Gap of a valence-bond solid of spins 3, 5/2 and 7/2

An infinite chain repeats the sites A, B, C, of spins 3, 5/2, 7/2. H = Σhᵢ has P(9/2) + P(11/2) on AB, 2P(4) + 2P(5) + 2P(6) on BC and 3P(7/2) + 3P(9/2) + 3P(11/2) + 3P(13/2) on CA, where P(J) projects two neighbours on total spin J. Bound the bulk gap Δ.

All bounds are rounded outwards (lower ones down, upper ones up). The percentage width comes from the printed bounds, as does the percentage after “at least”, which is rounded down.

The ground state Ω has n = 2, 3, 4 spin-½ singlets on AB, BC, CA, which caps J at 7/2, 3, 5/2, and is unique by the AKLT argument. With x = Sᵢ·Sᵢ₊₁:
AB: J = 1/2, 3/2, 5/2, 7/2, 9/2, 11/2 has x = −10, −17/2, −6, −5/2, 2, 15/2, so h = −(x + 10)(2x + 17)(x + 6)(2x + 5)(4x − 33)/453600
BC: J = 1, 2, 3, 4, 5, 6 has x = −45/4, −37/4, −25/4, −9/4, 11/4, 35/4, so h = (4x + 45)(4x + 37)(4x + 25)(4x − 21)(4x − 31)/9676800
CA: J = 1/2, 3/2, 5/2, 7/2, 9/2, 11/2, 13/2 has x = −27/2, −12, −19/2, −6, −3/2, 4, 21/2, so h = −(2x + 27)(x + 12)(2x + 19)(2x³ − 29x² + 93x − 126)/453600

Upper bounds. The single mode ΣuᵢSᵢᶻΩ is orthogonal to Ω. Sᵢᶻ raises a bond's total spin J by at most 1, so the bond costs K|uᵢ − uᵢ₊₁|², with K the product of the top J's probability, the mean squared matrix element and the first penalty. Correlations are ⟨SᵢᶻSⱼᶻ⟩ = (Sᵢ+1)(Sⱼ+1)/3 times −n/(n+2) for each bond between.
bond | J: probability | squared element | K | −n/(n+2)
AB | 1/2: 1/5, 3/2: 8/25, 5/2: 54/175, 7/2: 6/35 | 7/2 → 9/2: 55/54 | 11/63 | −1/2
BC | 1: 2/5, 2: 2/5, 3: 1/5 | 3 → 4: 165/112 | 33/56 | −3/5
CA | 1/2: 5/14, 3/2: 3/7, 5/2: 3/14 | 5/2 → 7/2: 44/21 | 66/49 | −2/3
For uᵢ = (−1)ⁱ a cell has energy 7447/882 and squared norm 115/2, so Δ ≤ 0.147. Multiplying uᵢ by 2, 3, −1 on A, B, C changes these to 7117/882 and 463/6, so Δ ≤ 0.105. Optimizing a plane wave that alters Ω's matrix-product tensors on 1, 2 sites (35, 211 parameters, 0.1 s) gives Δ ≤ 0.105, 0.0697 at a phase per cell of π. On 1 site, waves with Sᶻ = 0, 1, 2 give 0.105, 0.105, 0.325.

On three sites the penalized spins of the two bonds overlap by 6j symbols. The lowest sectors of h₁ + h₂ with several states in which both bonds can be penalized:
sites | total spin | bond spins | overlaps | least nonzero level
ABC | 3 | 9/2,11/2 × 4,5,6 | [[74√3/231,43√22/924,√910/924], [√195/77,√1430/924,√14/924]] | 0.4847
ABC | 4 | 9/2,11/2 × 4,5,6 | [[6√65/77,109√110/2772,5√70/396], [5√273/231,5√462/924,√6/132]] | (E − 2)(37044E⁴ − 222264E³ + 428400E² − 285012E + 42757) = 0, E = 0.2086
ABC | 5 | 9/2,11/2 × 4,5,6 | [[29√210/924,√385/33,5√10/66], [5√6/22,5√11/66,√14/66]] | (E − 2)(4536E⁴ − 27216E³ + 49950E² − 27378E + 1183) = 0, E = 0.04716
ABC | 6 | 9/2,11/2 × 4,5,6 | [[−√6/132,3√22/22,√210/33], [2√15/11,2√55/33,√21/33]] | (E − 2)(E − 3)(36E² − 108E + 49) = 0, E = (9 − 4√2)/6
BCA | 1 | 4 × 7/2 | [[√5/7]] | 11/7
BCA | 2 | 4,5 × 7/2,9/2 | [[17√15/105,√30/21], [8√10/105,√5/42]] | 4802E⁴ − 48020E³ + 162631E² − 212905E + 82764 = 0, E = 0.6635
BCA | 3 | 4,5,6 × 7/2,9/2,11/2 | [[13√330/462,74√3/231,√195/77], [5√5/21,43√22/924,√1430/924], [√1001/231,√910/924,√14/924]] | 0.1154
BCA | 4 | 4,5,6 × 7/2,9/2,11/2,13/2 | [[−43√30/2310,179√15/1155,17√105/385,√42/66], [47√2145/3465,101√4290/13860,167√30030/180180,√3003/2574], [√1365/99,√2730/396,7√390/5148,√39/2574]] | 0.8899
CAB | 2 | 7/2,9/2 × 9/2,11/2 | [[47√22/462,√(8/693)], [10√11/231,√77/462]] | 2744E⁴ − 21952E³ + 58226E² − 57288E + 18271 = 0, E = 0.6658
CAB | 3 | 7/2,9/2,11/2 × 9/2,11/2 | [[2√110/33,4√286/231], [85/231,5√65/462], [5√65/462,1/77]] | 0.2949
CAB | 4 | 7/2,9/2,11/2,13/2 × 9/2,11/2 | [[38√78/693,4√910/231], [65√39/693,5√455/462], [277√273/18018,√65/143], [√2730/1287,√26/858]] | (E − 3)²(588E² − 2352E + 143)(252E² − 1008E + 715) = 0, E = (84 − 47√3)/42
CAB | 5 | 7/2,9/2,11/2,13/2 × 9/2,11/2 | [[−√182/462,2√130/33], [20/33,5√35/66], [31√182/858,2√130/143], [√390/143,√546/858]] | (E − 3)²(E − 4)(84E² − 336E + 169) = 0, E = (84 − √3507)/42
Over all sectors, listed or not, the nonzero levels are at least 0.0471 on ABC; 0.1153 on BCA; 0.0617 on CAB. As H² ≥ Σ(hᵢ + hᵢ₊₁)² − Σhᵢ², and h² is at most its largest weight times h, H² ≥ γH holds with γ, set by CA, equal to 0.1153 + 0.0617 − 3, which is not positive.

Lower bounds. Let εₘ be the least nonzero level of m consecutive terms with open ends. Terms more than 1 apart commute, so their products are ≥ 0, and ‖h‖ ≤ 3. Squaring the block and adding its translates, as Knabe did, then gives Δ ≥ (mεₘ − 3)/(m − 1), which no length below makes positive. More flexibly, a semidefinite program makes Σᵢⱼhᵢhⱼ/(m − |i − j|) − γΣhᵢ/m + Y⊗1 − 1⊗Y ≥ 0 on the block, where Y acts on the excited states of m − 1 terms, within each total spin. Over all translates Y cancels and only distant products are missing, so H² ≥ γH and Δ ≥ γ.
m | largest matrix | εₘ ≥ | its total spin and sites | unknowns in Y | γ | seconds
2 | 6 | 0.0471 | 5, ABC | 9 | fails (≈ −1.6) | 0.1
3 | 34 | 0.0462 | 3/2, CABC | 252 | fails (≈ −0.19) | 0.8
4 | 198 | 0.0662 | 9/2, ABCAB | 8119 | 0.0278 | 114

What mattered at m = 4. Each version of that inequality is limited by a worst block state (uncertified), whose products at distance 0, 1, … add up to about the best γ, in units of its energy. With Y = 0 it has 2, 13, 56, 29% of its energy on successive terms, whereas Y forces equal shares, on average over where the block starts.
version | % of its energy in the leading parts of h | products by distance | γ
Y = 0 | BC(4): 39, CA(7/2): 22, BC(5): 16, AB(9/2): 11, the rest: 12 | 2.188, −2.935, 0.287, 0.005 | none
no products beyond distance 1 | BC(4): 24, AB(9/2): 23, CA(7/2): 19, BC(5): 13, the rest: 21 | 2.014, −2.539 | none
full | AB(9/2): 39, BC(4): 24, CA(7/2): 18, BC(5): 7, the rest: 12 | 1.7787, −2.0390, 0.2778, 0.0103 | 0.0278

So 0.0278 ≤ Δ ≤ 0.0697, a width of 60% of the upper bound. The bound from the best explicit u above is too high by at least 50%.